Counting the bound states of the well e^(−r) + r²e^(−3r)

In the continuum in three dimensions, H = −∇² + V(r) (ħ = 1, mass ½), with V(r) = −150(e^(−r) + r²e^(−3r)). For E = 0, −20 and −40, limit the number N(ℓ) of levels below E with angular momentum ℓ, and the total Σ(2ℓ + 1)N(ℓ).

Limits and their constants are rounded outwards to the digits shown (lower ones down, upper ones up), before being turned into whole counts. The tables' limits and the percentages come from the printed numbers.

In t = ln r, N(ℓ) counts the levels of −d²/dt² − q below −λ², where λ = ℓ + ½ and q = r²(E − V). At E = 0, q = 150r²e^(−r) + 150r⁴e^(−3r), which peaks at r ≈ 1.9. As q ≤ 87.56 ≤ 9.5², only ℓ ≤ 8 can count (Hardy). Each nodal interval needs its own share of ∫q₊^p dt, where q₊ = max(q, 0) (Bargmann for p = 1, otherwise Glaser–Martin–Grosse–Thirring):
∫q₊ dt = 1450/9 ≈ 161.11, times 1/2, gives N ≤ 80.56/λ
∫q₊² dt = 50924375/5184 ≈ 9823.4, times 3/16, gives N ≤ 1842/λ³
∫q₊⁴ dt ≈ 5.2980×10⁷, times 945/8192, gives N ≤ 6112000/λ⁷
∫√q₊ dt ≈ 25.260, times 2/π, gives N ≤ 16.09, as V is monotonic (Calogero–Cohn)
Solvable wells in t, with y ∝ r^b, give both limits. Pöschl and Teller's c + Ay/(1 + y)² has ⌈(√(A + b²/4) − 2√(λ² − c))/b − ½⌉ levels. A negative count means none. Interval arithmetic proves:
(a) Aimed at ℓ = 6, y = (r/1.8)^(5/4) allows q ≥ −114.21 + 800y/(1 + y)², so N ≥ ⌈22.132 − 8√(λ² + 114.21)/5⌉.
(b) Aimed at ℓ = 0, y = (r/1.5)² allows q ≥ −7.42 + 324y/(1 + y)², so N ≥ ⌈8.513 − √(λ² + 7.42)⌉.
(c) Aimed at ℓ = 6, y = (r/1.8)² allows q ≤ 1.95 + 348y/(1 + y)², so N ≤ ⌈8.841 − √(λ² − 1.95)⌉ for λ² > 1.95.
(d) Aimed at ℓ = 0, y = (r/1.7)² allows q ≤ 0.09 + 376y/(1 + y)², so N ≤ ⌈9.209 − √(λ² − 0.09)⌉.
The table has the three integral limits that depend on λ, which are to be rounded down, and the lettered ones, which are to be rounded up. Then come the range that all the limits prove, Calogero and Cohn's included, and the true N from a validated node count.
ℓ | p=1 | p=2 | p=4 | (a) | (b) | (c) | (d) | proved | N
0 | 161.2 | 14800 | 783000000 | 5.01 | 5.74 | none | 8.81 | 6–9 | 8
1 | 53.8 | 546 | 358000 | 4.86 | 5.40 | 8.30 | 7.74 | 6–8 | 7
2 | 32.3 | 118 | 10100 | 4.57 | 4.81 | 6.77 | 6.73 | 5–7 | 6
3 | 23.1 | 42.97 | 950 | 4.13 | 4.07 | 5.64 | 5.73 | 5–6 | 5
4 | 17.91 | 20.3 | 164 | 3.57 | 3.25 | 4.57 | 4.72 | 4–5 | 5
5 | 14.7 | 11.1 | 40.2 | 2.90 | 2.37 | 3.53 | 3.72 | 3–4 | 4
6 | 12.4 | 6.71 | 12.5 | 2.11 | 1.46 | 2.50 | 2.72 | 3 | 3
7 | 10.8 | 4.37 | 4.58 | 1.24 | 0.53 | 1.48 | 1.72 | 2 | 2
8 | 9.48 | 2.9994 | 1.91 | 0.28 | −0.42 | 0.46 | 0.72 | 1 | 1
The total, 269, is bracketed by 6 + 18 + 25 + 35 + 36 + 33 + 39 + 30 + 17 = 239 and 9 + 24 + 35 + 42 + 45 + 44 + 39 + 30 + 17 = 285. For ℓ ≤ 8, Bargmann alone allows 1407, and all the integrals 676. Numerically, as λ rises from ½, N drops at λ ≈ 0.907, 2.228, 3.457, 4.623, 5.741, 6.818, 7.860 and 8.871. These have Σλ ≈ 40.505 and Σλ³ ≈ 1841.8, which are 50% and 99.99% of their Lieb–Thirring limits, 80.56 and 1842.

At E = −20, q = 10r²(−2 + 15e^(−r) + 15r²e^(−3r)), which peaks at r ≈ 1.2 and vanishes at 2.08. As q ≤ 44.77 ≤ 7.5², only ℓ ≤ 6 can count. The integrals are about 58.673, 1817.5, 2557200 and 13.079, so N ≤ 29.34/λ, 340.8/λ³, 295000/λ⁷ and 8.33.
Morse's c + A(2y − y²) has ⌈(√A − √(λ² − c))/|b| − ½⌉ levels.
(a) Aimed at ℓ = 4, y = (r/1.2)^(5/4) allows q ≥ −11.55 + 56(2y − y²), so N ≥ ⌈5.486 − 4√(λ² + 11.55)/5⌉.
(b) Aimed at ℓ = 0, y = (r/1.3)^(3/2) allows q ≥ −0.46 + 38(2y − y²), so N ≥ ⌈3.609 − 2√(λ² + 0.46)/3⌉.
(c) Aimed at ℓ = 4, y = (r/1.1)³ allows q ≤ 7.64 + 156y/(1 + y)², so N ≤ ⌈3.694 − 2√(λ² − 7.64)/3⌉ for λ² > 7.64.
(d) Aimed at ℓ = 0, y = (r/0.89)^(5/2) allows q ≤ 0.21 + 232y/(1 + y)², so N ≤ ⌈5.614 − 4√(λ² − 0.21)/5⌉.
ℓ | p=1 | p=2 | p=4 | (a) | (b) | (c) | (d) | proved | N
0 | 58.7 | 2730 | 37800000 | 2.73 | 3.04 | none | 5.46 | 4–6 | 4
1 | 19.6 | 101 | 17300 | 2.51 | 2.51 | none | 4.48 | 3–5 | 3
2 | 11.8 | 21.9 | 484 | 2.11 | 1.88 | none | 3.65 | 3–4 | 3
3 | 8.39 | 7.95 | 45.9 | 1.58 | 1.23 | 2.27 | 2.84 | 2–3 | 2
4 | 6.52 | 3.74 | 7.90 | 0.97 | 0.57 | 1.33 | 2.04 | 1–2 | 2
5 | 5.34 | 2.05 | 1.94 | 0.31 | −0.09 | 0.53 | 1.23 | 1 | 1
6 | 4.52 | 1.25 | 0.61 | −0.39 | −0.75 | −0.22 | 0.43 | 0 | 0
The total, 71, is bracketed by 4 + 9 + 15 + 14 + 9 + 11 = 62 and 6 + 15 + 20 + 21 + 18 + 11 = 91.

At E = −40, q = 10r²(−4 + 15e^(−r) + 15r²e^(−3r)), which peaks at r ≈ 0.89 and vanishes at 1.43. As q ≤ 23.63 ≤ 5.5², only ℓ ≤ 4 can count. The integrals are about 28.775, 464.28, 180360 and 8.9763, so N ≤ 14.39/λ, 87.06/λ³, 20810/λ⁷ and 5.72.
(a) Aimed at ℓ = 0, y = (r/0.89)^(3/2) allows q ≥ −1.01 + 22(2y − y²), so N ≥ ⌈2.626 − 2√(λ² + 1.01)/3⌉.
(b) Aimed at ℓ = 3, y = (r/0.82)⁴ allows q ≤ 7.38 + 72y/(1 + y)², so N ≤ ⌈1.680 − √(λ² − 7.38)/2⌉ for λ² > 7.38.
(c) Aimed at ℓ = 0, y = (r/0.69)^(5/2) allows q ≤ 0.13 + 112y/(1 + y)², so N ≤ ⌈3.763 − 4√(λ² − 0.13)/5⌉.
ℓ | p=1 | p=2 | p=4 | (a) | (b) | (c) | proved | N
0 | 28.8 | 697 | 2670000 | 1.87 | none | 3.49 | 2–4 | 3
1 | 9.60 | 25.8 | 1220 | 1.42 | none | 2.60 | 2–3 | 2
2 | 5.76 | 5.58 | 34.1 | 0.82 | none | 1.79 | 1–2 | 1
3 | 4.12 | 2.04 | 3.24 | 0.19 | 0.58 | 0.98 | 1 | 1
4 | 3.20 | 0.96 | 0.56 | −0.45 | −0.11 | 0.18 | 0 | 0
The total, 21, is bracketed by 2 + 6 + 5 + 7 = 20 and 4 + 9 + 10 + 7 = 30.